An electron in an orthorhombic nanocrystal with 10 facets

In nm, the crystal is cut out by x ≤ 5, x + z ≤ 10 and y + z ≤ 9, with their images under all sign changes. Bound the lowest eigenvalue λ of the continuum −∇² with hard walls, and the confinement energy 38.1λ/m meV for an effective mass of m = 0.2 electron masses.

Bounds are rounded outwards (lower ones down, upper ones up). Gaps, percentages and energies in meV come from the printed bounds.

facet | copies | corners | area | distance from (0, 0, 0) | copies×area/distance
x = 5 | 2 | (5, −4, −5), (5, 4, −5), (5, 9, 0), (5, 4, 5), (5, −4, 5), (5, −9, 0) | 130 | 5 | 52
x + z = 10 | 4 | (5, −4, 5), (5, 4, 5), (1, 0, 9) | 16√2 | 5√2 | 64/5
y + z = 9 | 4 | (−5, 9, 0), (−5, 4, 5), (−1, 0, 9), (1, 0, 9), (5, 4, 5), (5, 9, 0) | 74√2 | 9√2/2 | 592/9

The volume is 1300/3 + 640/3 + 888 = 4604/3, and a ball of that volume has a lower level (Faber–Krahn), so λ ≥ 0.1927. A trial state that is constant on scaled copies of the surface gives λ ≤ π²Σ(area/distance)/(3×volume) ≈ π²×130.58/(3×1534.7), at most 0.2800.

The section at height z or −z has the area S = 180 − 20z for 0 ≤ z ≤ 5 and 360 − 76z + 4z² for 5 ≤ z ≤ 9. By Faber–Krahn in the plane it costs at least V = (2.4048255…)²π/S, so the lowest level of −f″ + Vf is a lower bound. With each slab's least V, integrate −f″ + Vf = 0.175f downwards from f(9) = 0:

down to z | largest S | V ≥ | −f′/f
8.5 | 3.000 | 6.05 | 2.89
8 | 8.000 | 2.27 | 1.69
7.5 | 15.00 | 1.21 | 1.22
7 | 24.00 | 0.757 | 0.946
6.5 | 35.00 | 0.519 | 0.763
6 | 48.00 | 0.378 | 0.627
5.5 | 63.00 | 0.288 | 0.521
5 | 80.00 | 0.227 | 0.434
4.5 | 90.00 | 0.201 | 0.368
4 | 100.0 | 0.181 | 0.313
3.5 | 110.0 | 0.165 | 0.266
3 | 120.0 | 0.151 | 0.224
2.5 | 130.0 | 0.139 | 0.185
2 | 140.0 | 0.129 | 0.149
1.5 | 150.0 | 0.121 | 0.113
1 | 160.0 | 0.113 | 0.077
0.5 | 170.0 | 0.106 | 0.041
0 | 180.0 | 0.100 | 0.0033

With no node and f still growing at the middle, λ ≥ 0.175. Among states even under x → −x, y → −y and z → −z, Liu's Crouzeix–Raviart bound (9517 faces) puts the first two levels above 0.210 and 0.521. Given the second, Lehmann–Goerisch turns each Ritz upper bound into a lower one, here with polynomials on 61 tetrahedra:

degree | functions | lower | upper | gap/upper | time
2 | 78 | 0.2207 | 0.2246 | 1.7% | 20 ms
3 | 265 | 0.22223 | 0.22235 | 0.054% | 40 ms
4 | 632 | 0.222275 | 0.222293 | 0.0081% | 90 ms
6 | 2150 | 0.2222829 | 0.2222852 | 0.0010% | 0.6 s

With 0.2222829 ≤ λ ≤ 0.2222852, the energy is 42.3448 to 42.3454 meV, of which Faber–Krahn proves 87% and the slices 79%. The lowest level that is odd under x → −x lies in [0.52139, 0.52156], by the same method, so it is 56.979 to 57.013 meV higher. The lowest level that is odd under y → −y lies in [0.403453, 0.403480], by the same method, so it is 34.512 to 34.519 meV higher. The lowest level that is odd under z → −z lies in [0.41312, 0.41324], by the same method, so it is 36.354 to 36.378 meV higher.